Ground-state bootstrap of an anharmonic well in a magnetic field

A spinless particle of unit mass and charge moves in ℝ², with ħ = 1, in a uniform field B = 4 across the plane. H = ½(p − A)² + V, with A = ½B(−y, x) and
  V = 0.25(x² − 3)² + 2y² + 2x²y².
Bound the ground energy E₀ on both sides.

Bounds, including those on trial energies, are rounded outwards (lower ones down, upper ones up). Widths, growth factors and percentages come from the printed numbers, and keep two significant digits.

Expanded,
  H = 0.5p_x² + 0.5p_y² − 2xp_y + 2yp_x + 0.25x⁴ + 2x²y² + 0.5x² + 4y² + 2.25.
Means are averaged over the symmetries (x, y) → (−x, −y); y → −y with complex conjugation. The equations of motion are
  i[H, x] = p_x + 2y
  i[H, y] = p_y − 2x
  i[H, p_x] = 2p_y − x³ − 4xy² − x
  i[H, p_y] = −2p_x − 4x²y − 8y
and stationarity gives
  O = xy: ⟨xp_y⟩ + ⟨yp_x⟩ − 2⟨x²⟩ + 2⟨y²⟩ = 0
  O = xp_x: ⟨p_x²⟩ + 2⟨xp_y⟩ + 2⟨yp_x⟩ − ⟨x⁴⟩ − 4⟨x²y²⟩ − ⟨x²⟩ = 0
  O = yp_y: ⟨p_y²⟩ − 2⟨xp_y⟩ − 2⟨yp_x⟩ − 4⟨x²y²⟩ − 8⟨y²⟩ = 0
No operator lowers the ground energy, so ⟨O†[H, O]⟩ ≥ 0:
  O = x − iy: −⟨xp_y⟩ + ⟨yp_x⟩ + 2⟨x²⟩ + 2⟨y²⟩ + 1 ≥ 0
  O = p_x + ip_y: −2⟨p_x²⟩ − 2⟨p_y²⟩ + ⟨x³p_y⟩ − 4⟨x²yp_x⟩ + 4⟨xy²p_y⟩ + ⟨xp_y⟩ − 8⟨yp_x⟩ + 3.5⟨x²⟩ + 2⟨y²⟩ + 4.5 ≥ 0
  O = p_x − ip_y: 2⟨p_x²⟩ + 2⟨p_y²⟩ − ⟨x³p_y⟩ + 4⟨x²yp_x⟩ − 4⟨xy²p_y⟩ − ⟨xp_y⟩ + 8⟨yp_x⟩ + 3.5⟨x²⟩ + 2⟨y²⟩ + 4.5 ≥ 0
  O = p_x − ix: −⟨p_x²⟩ + 2⟨xp_y⟩ − 2⟨yp_x⟩ − ⟨x⁴⟩ − 4⟨x²y²⟩ + 0.5⟨x²⟩ + 2⟨y²⟩ + 1 ≥ 0
  O = p_y − iy: −⟨p_y²⟩ + 2⟨xp_y⟩ − 2⟨yp_x⟩ − 4⟨x²y²⟩ + 2⟨x²⟩ − 8⟨y²⟩ + 4.5 ≥ 0
Products of x and p are Weyl-ordered.

The lowest Landau level and V ≥ 0 give E₀ ≥ 2. With mixed moments, H equals 2.1 + 2x²y² + Σ v†Gv, where the positive pivots of G's Gaussian elimination show that it is a sum of squares:
  v = (x², 1), G = [0.25, −0.755; −0.755, 2.391], pivots ≈ 0.25, 0.11
    v†Gv = 0.25x⁴ − 1.51x² + 2.391
  v = (p_y, ip_x, iy, x), G = [0.5, −0.441, −1.34, −1; −0.441, 0.5, 1, 0.901; −1.34, 1, 4, 2.65; −1, 0.901, 2.65, 2.01], pivots ≈ 0.50, 0.11, 0.11, 0.0067
    v†Gv = 0.5p_x² + 0.5p_y² − 2xp_y + 2yp_x + 2.01x² + 4y² − 2.241
So E₀ ≥ 2.1.

By themselves, squares O†O with O above weight 2 add nothing, since their leading terms can't cancel. They count in the rows that impose both ⟨O†O⟩ ≥ 0 and ⟨O†[H, O]⟩ ≥ 0. The weights are 1 for x and y and 2 for each momentum. The table has the least and greatest ⟨H⟩ that the constraints allow, for all O up to a weight, from exactly checked semidefinite duals. The width between them is relative to E₀ − min V ≈ 3.57.

constraints | free moments | lower | upper | width | seconds
squares only | 9 | 2.24 | none | — | 0.05
both, weight 2 | 7 | 2.24 | 4.19 | 0.55 | 0.06
both, weight 3 | 15 | 3.499 | 4.01 | 0.14 | 0.1
both, weight 4 | 24 | 3.5718 | 3.631 | 0.017 | 0.3
both, weight 5 | 39 | 3.573527 | 3.5805 | 0.0020 | 1
both, weight 6 | 55 | 3.57356173 | 3.5765 | 8.2×10⁻⁴ | 5
both, weight 7 | 79 | 3.57356185 | 3.57356252 | 1.9×10⁻⁷ | 32

A trial state with 46 oscillator states a mode gives E₀ ≤ 3.57356186. With constraints left out at weight 5, each bound's distance from the opposite end of the best interval, [3.57356185, 3.57356186], grows by the factor in brackets:

restriction | lower | upper
momenta appear in no product | 3.34 (×6700) | 4.09 (×74)
no product of two momenta | 3.5687 (×140) | 3.625 (×7.4)
no O above weight 2 mixes variables | 3.539 (×990) | 3.76 (×27)
⟨O†[H, O]⟩ ≥ 0 only to weight 4, stationarity kept | 3.5718 (×51) | 3.631 (×8.3)
⟨O†O⟩ only to weight 4 | 3.57330 (×7.5) | 3.591 (×2.5)

With ⟨H⟩ at most the trial state's energy, the constraints bound other means, beside uncertified values.

mean of | certified at weight 5 | an optimum with squares only
L = xp_y − yp_x | [3.7602, 3.7628] | 5.35
x² + y² | [2.1940, 2.1952] | 3.12
x² − y² | [1.96989, 1.97088] | 2.89
(x² + y²)² | [6.5165, 6.5206] | not fixed

The trial states (x + iy)ᵐ exp(−(x² + y²)/4v) have energies
  m = 0: 0.25/v + 2.25 + 4.5v + 2.75v² ≤ 4.507 at v = 0.21
  m = 1: 0.5/v + 0.25 + 9v + 8.25v² ≤ 4.880 at v = 0.2
At B = 0, weight 5 and a trial state put the ground energy in [2.762458, 2.762518], so the diamagnetic shift is in [0.8110438, 0.8111039]. Keeping the zero-field state adds B²⟨x² + y²⟩/8 ≈ 3.51, which is 330% above the shift's upper bound. In other fields, at weight 5:

B | E₀ | ⟨xp_y − yp_x⟩
2 | [3.018, 3.032] | [1.426, 1.495]
6 | [4.2582, 4.2594] | [6.395, 6.414]
8 | [5.03648, 5.03670] | [9.1316, 9.1353]